29 free fermions in a floor plan of twelve rectangles

· · A · ·
· B C D E
F G H I ·
· J K L ·

The lettered columns are 1, 1, 1, 3 and 2 wide, and the rows, from the top, 3, 1, 3 and 1 high. Spinless fermions fill the lowest 29 levels λₙ of the continuum −∇² in their union, which has hard walls. Bound each level and the total energy. How sharp is Yang's inequality?

Bounds are rounded outwards (lower ones down, upper ones up). Gaps and percentages come from the printed bounds.

With area 33, the Li–Yau bound on the sum is 2π×29²/33 ≥ 160.1. Cutting the region into rectangles, and freeing each side that isn't entirely wall, lowers every level. A rectangle's levels are π² times the sum of (half-waves/length)² along x and y:

piece | size | hard on | levels/π²
A | 1×3 | left, right, top | 1 + (1/6)² = 37/36; too high: 1 + (1/2)² = 5/4
BC | 2×1 | left | (1/4)² + 0 = 1/16; (3/4)² + 0 = 9/16; (1/4)² + 1 = 17/16; too high: (3/4)² + 1 = 25/16
D | 3×1 | top | 0 + (1/2)² = 1/4; (1/3)² + (1/2)² = 13/36; (2/3)² + (1/2)² = 25/36; too high: 1 + (1/2)² = 5/4
E | 2×1 | right, bottom, top | (1/4)² + 1 = 17/16; too high: (3/4)² + 1 = 25/16
F | 1×3 | left, bottom, top | (1/2)² + (1/3)² = 13/36; (1/2)² + (2/3)² = 25/36; too high: (1/2)² + 1 = 5/4
GHIJKL | 5×4 | right, bottom | (1/10)² + (1/8)² = 41/1600; (3/10)² + (1/8)² = 169/1600; (1/10)² + (3/8)² = 241/1600; (3/10)² + (3/8)² = 369/1600; (1/2)² + (1/8)² = 17/64; (1/2)² + (3/8)² = 25/64; (1/10)² + (5/8)² = 641/1600; (3/10)² + (5/8)² = 769/1600; (7/10)² + (1/8)² = 809/1600; (7/10)² + (3/8)² = 1009/1600; (1/2)² + (5/8)² = 41/64; (1/10)² + (7/8)² = 1241/1600; (9/10)² + (1/8)² = 1321/1600; (3/10)² + (7/8)² = 1369/1600; (7/10)² + (5/8)² = 1409/1600; (9/10)² + (3/8)² = 1521/1600; (1/2)² + (7/8)² = 65/64; (9/10)² + (5/8)² = 1921/1600; (11/10)² + (1/8)² = 1961/1600; too high: (7/10)² + (7/8)² = 2009/1600

Hard partitions raise every level:

piece | size | levels/π²
A, F | 1×3 | 1 + (1/3)² = 10/9; 1 + (2/3)² = 13/9; too high: 1 + 1 = 2
BCDGHIJKL | 5×5 | (1/5)² + (1/5)² = 2/25; (1/5)² + (2/5)² = 1/5; (2/5)² + (1/5)² = 1/5; (2/5)² + (2/5)² = 8/25; (1/5)² + (3/5)² = 2/5; (3/5)² + (1/5)² = 2/5; (2/5)² + (3/5)² = 13/25; (3/5)² + (2/5)² = 13/25; (1/5)² + (4/5)² = 17/25; (4/5)² + (1/5)² = 17/25; (3/5)² + (3/5)² = 18/25; (2/5)² + (4/5)² = 4/5; (4/5)² + (2/5)² = 4/5; (3/5)² + (4/5)² = 1; (4/5)² + (3/5)² = 1; (1/5)² + 1 = 26/25; 1 + (1/5)² = 26/25; (2/5)² + 1 = 29/25; 1 + (2/5)² = 29/25; (4/5)² + (4/5)² = 32/25; (3/5)² + 1 = 34/25; 1 + (3/5)² = 34/25; (1/5)² + (6/5)² = 37/25; (6/5)² + (1/5)² = 37/25; too high: (2/5)² + (6/5)² = 8/5
E | 2×1 | (1/2)² + 1 = 5/4; too high: 1 + 1 = 2

Crouzeix–Raviart levels μₙ on triangles of diameter at most h give 1/λₙ ≤ 1/μₙ + (0.1893h)² (Liu). This proves λ₃₅ ≥ 16.5, which lets the Lehmann–Goerisch method turn 34 piecewise polynomial Ritz functions into lower bounds. Level by level, there are four lower bounds and two upper ones:

n | ≥ cut | ≥ enclosing 8×8 box | ≥ Liu | ≥ Lehmann | ≤ Ritz | ≤ partitioned
1 | 0.25 | 0.30 | 0.70 | 0.70344 | 0.70345 | 0.79
2 | 0.61 | 0.77 | 1.61 | 1.62373 | 1.62375 | 1.98
3 | 1.04 | 0.77 | 1.89 | 1.90637 | 1.90638 | 1.98
4 | 1.48 | 1.23 | 2.94 | 2.95652 | 2.95653 | 3.16
5 | 2.27 | 1.54 | 3.02 | 3.03536 | 3.03538 | 3.95
6 | 2.46 | 1.54 | 3.82 | 3.84347 | 3.84349 | 3.95
7 | 2.62 | 2.00 | 4.62 | 4.65937 | 4.65939 | 5.14
8 | 3.56 | 2.00 | 4.71 | 4.74292 | 4.74294 | 5.14
9 | 3.56 | 2.62 | 5.08 | 5.12008 | 5.12010 | 6.72
10 | 3.85 | 2.62 | 6.19 | 6.25393 | 6.25396 | 6.72
11 | 3.95 | 2.77 | 6.76 | 6.81956 | 6.81959 | 7.11
12 | 4.74 | 3.08 | 6.80 | 6.85620 | 6.85623 | 7.90
13 | 4.99 | 3.08 | 7.25 | 7.31818 | 7.31820 | 7.90
14 | 5.55 | 3.85 | 7.56 | 7.62981 | 7.62984 | 9.87
15 | 6.22 | 3.85 | 8.61 | 8.69607 | 8.69610 | 9.87
16 | 6.32 | 4.00 | 9.02 | 9.13160 | 9.13166 | 10.27
17 | 6.85 | 4.00 | 9.58 | 9.70567 | 9.70574 | 10.27
18 | 6.85 | 4.47 | 9.75 | 9.85620 | 9.85626 | 10.97
19 | 7.65 | 4.47 | 10.14 | 10.25962 | 10.25966 | 10.97
20 | 8.14 | 4.93 | 10.49 | 10.61962 | 10.61965 | 11.45
21 | 8.44 | 5.24 | 10.84 | 10.96321 | 10.96325 | 11.45
22 | 8.69 | 5.24 | 11.21 | 11.35299 | 11.35306 | 12.34
23 | 9.38 | 5.70 | 11.47 | 11.61740 | 11.61750 | 12.64
24 | 10.02 | 5.70 | 12.00 | 12.16233 | 12.16251 | 13.43
25 | 10.14 | 6.16 | 12.39 | 12.54325 | 12.54341 | 13.43
26 | 10.48 | 6.16 | 12.68 | 12.85485 | 12.85502 | 14.26
27 | 10.48 | 6.32 | 13.01 | 13.18134 | 13.18156 | 14.26
28 | 11.84 | 6.32 | 13.69 | 13.89552 | 13.89576 | 14.61
29 | 12.09 | 6.93 | 14.22 | 14.43473 | 14.43507 | 14.61

Below, bracketing sums the cut and partitioned columns, and the finer Liu row and the last row sum theirs. The other rows are separate runs. Rows with a polynomial degree use Lehmann–Goerisch and Ritz, on meshes that are plain or graded towards the re-entrant corners. Liu's totals are compared with the last upper bound.

method | size | total ≥ | total ≤ | gap/upper | time
bracketing | 6 and 4 pieces | 174 | 258 | 33% | –
Liu, h = 0.56 | 934 edges | 201.5 | – | 14% | 0.2 s
Liu, h = 0.14 | 15400 edges | 232.0 | – | 1.2% | 5.0 s
degree 2 | 287 functions | no bound, as Ritz value 34 is 17.55 | 243.7 | – | 20 ms
degree 3 | 673 functions | 230.6 | 235.5 | 2.1% | 60 ms
degree 3, graded | 1219 functions | 232.7 | 235.1 | 1.0% | 0.1 s
degree 5, graded | 5031 functions | 234.7433 | 234.7455 | 0.00094% | 0.8 s

In the plane, Yang's second inequality limits each level to three times the mean of those before it. For n = 2 to 29, the Ritz values make that at most 2.12, 3.50, 4.24, 5.40, 6.14, 7.04, 8.03, 8.81, 9.54, 10.5, 11.4, 12.2, 12.9, 13.7, 14.5, 15.3, 16.1, 16.9, 17.6, 18.3, 19.0, 19.7, 20.4, 21.0, 21.7, 22.3, 23.0, 23.7. It comes closest at n = 2, where Lehmann's bound is 77% of the limit.